SU(3) electrons at fillings 1/3, 2/3 and 7/3 of the lowest Landau level, between two metal gates

Electrons with three degenerate flavours on the infinite plane are confined to the lowest Landau level, with ν particles per flux quantum. Lengths are in magnetic lengths ℓ, and energies in e²/ℓ. Metal planes lie at distance 1 on both sides. The pair potential is v(r) = Σⱼ (−1)ʲ/√(r² + 4j²), summed over all integers j, with transform v̂(k) = 2π tanh(k)/k. We bound ε, the least interaction energy per particle less the uniform mean field, over all flavour states, in this projected model.

Bounds are rounded outwards: lower ones and their terms down, and upper ones (the trial states' energies) up. Gaps and percentages come from the printed numbers.

The guiding centres Rⱼ have a structure factor s = ⟨|Σⱼ exp(ik·Rⱼ)|²⟩/N ≥ 0, averaged over angles and without the mean density's peak. Write x = k² and [f] = ∫s f exp(−x/2) dx. A particle has on average aₘ = 2ν − 2(−1)ᵐ + [Lₘ] ≥ 0 partners of relative angular momentum m, with Laguerre's Lₘ(x). Swapping a pair's flavours gives −(−1)ᵐ, so the SU(3) generators' structure factor, also nonnegative, has moments [Lₘ]′ = 16/3 − (4/3)aₘ for even m and −16/3 + (2/3)aₘ for odd m. Pairs of holes can't be negative in number either, so aₘ ≥ 16 − 24/ν for odd m and 8 − 12/ν for even m. With U = v̂/(4π), ε = ε₀ + [U]/2, where ε₀ = −½∫U exp(−x/2) dx = −0.34841, rounded down. Since s ≥ 0, any W ≤ U has [W] ≤ [U], and any Y ≥ 0 has [Y] ≥ 0. A certificate is a W whose moment the constraints bound from below. Interval arithmetic proves each inequality for all x > 0.

ν = 1/3.
W = 0.34L₀ + 0.04L₁ = 0.38 − 0.04x ≤ U

x | 0.5 | 1 | 2 | 3 | 4 | 7 | 10 | 15
U | 0.4305 | 0.3808 | 0.3141 | 0.2712 | 0.2410 | 0.1871 | 0.1575 | 0.1290
W | 0.3600 | 0.3400 | 0.3000 | 0.2600 | 0.2200 | 0.1000 | −0.0200 | −0.2200

So [W] = 0.6 − 0.76ν + 0.34a₀ + 0.04a₁, and ε ≥ −0.34841 + 0.17333 = −0.17508.

ν = 2/3.
W = 0.279L₀ + 0.016L₁ = 0.295 − 0.016x ≤ U

x | 0.5 | 1 | 2 | 4 | 6 | 10 | 15
U | 0.4305 | 0.3808 | 0.3141 | 0.2410 | 0.2011 | 0.1575 | 0.1290
W | 0.2870 | 0.2790 | 0.2630 | 0.2310 | 0.1990 | 0.1350 | 0.0550

So [W] = 0.526 − 0.59ν + 0.279a₀ + 0.016a₁, and ε ≥ −0.34841 + 0.06633 = −0.28208.

ν = 7/3. Use the same certificate.

So [W] ≥ 0.03790 + 0.279(a₀ − 20/7) + 0.016(a₁ − 40/7), and ε ≥ −0.34841 + 0.01895 = −0.32946.

Upper bounds come from Hartree–Fock states with full flavours and one partly filled. Uniform occupation f of a flavour gives its particles fε₀. Three crystals that converged poorly are left out.

State | ν = 1/3 | ν = 2/3 | ν = 7/3
uniform occupation | −0.1161 | −0.2322 | −0.3152
stripes | −0.1422 (period 3.9) | −0.2453 (period 3.9) | −0.3189 (period 3.9)
triangular Wigner crystal | −0.1497 | −0.2490 (of holes) | −0.3200

Optimized lower bounds follow, first from the pair constraints up to a given m, and last with one group of them left out.

Constraints | ν = 1/3 | ν = 2/3 | ν = 7/3 | Time
s ≥ 0 alone | −0.3485 | −0.3485 | −0.3485 | –
m ≤ 1 | −0.1677 | −0.2814 | −0.3293 | 0.04 s
m ≤ 3 | −0.1615 | −0.2814 | −0.3293 | 0.05 s
m ≤ 5 | −0.1615 | −0.2810 | −0.3292 | 0.08 s
m ≤ 7 | −0.1615 | −0.2809 | −0.3292 | 0.1 s
m ≤ 11 | −0.1613 | −0.2809 | −0.3291 | 0.2 s
m ≤ 15 | −0.1613 | −0.2808 | −0.3291 | 0.2 s
m ≤ 19 | −0.1613 | −0.2808 | −0.3291 | 0.3 s
m ≤ 19 without aₘ ≥ 0 | −0.3485 | −0.3485 | −0.3291 | –
m ≤ 19 without the flavour channel | −0.1613 | −0.2809 | −0.3291 | –
m ≤ 19 without hole pairs | – | – | −0.3485 | –

With gaps relative to the best trial energy:
At ν = 1/3, −0.1613 ≤ ε ≤ −0.1497 (7.7%); at maximal polarization, the pair constraints of the one partly filled flavour give ε ≥ −0.1609.
At ν = 2/3, −0.2808 ≤ ε ≤ −0.2490 (13%); at maximal polarization, the pair constraints of the one partly filled flavour give ε ≥ −0.2547.
At ν = 7/3, −0.3291 ≤ ε ≤ −0.3200 (2.8%); at maximal polarization, the pair constraints of the one partly filled flavour give ε ≥ −0.3217.

The first amplitudes at the relaxations' optima are uncertified, and 0 means under 0.0005.

m | 0 | 1 | 2 | 3 | 4 | 5 | 6 | 7
pseudopotential Vₘ | 0.399 | 0.0656 | 0.0203 | 0.00786 | 0.00347 | 0.00167 | 0.000856 | 0.000462
ν = 1/3: aₘ with pair constraints | 0 | 0 | 0 | 0 | 0.49 | 5.36 | 0.12 | 0
in the best trial state | 0 | 0.28 | 0 | 1.40 | 0 | 2.08 | 0 | 1.52
ν = 2/3: aₘ with pair constraints | 0 | 0 | 4.59 | 1.18 | 0 | 0 | 0 | 3.36
in the best trial state | 0 | 2.14 | 0 | 2.70 | 0 | 3.04 | 0 | 2.76
ν = 7/3: aₘ with pair constraints | 2.86 | 5.71 | 4.17 | 6.05 | 2.86 | 5.71 | 2.86 | 6.67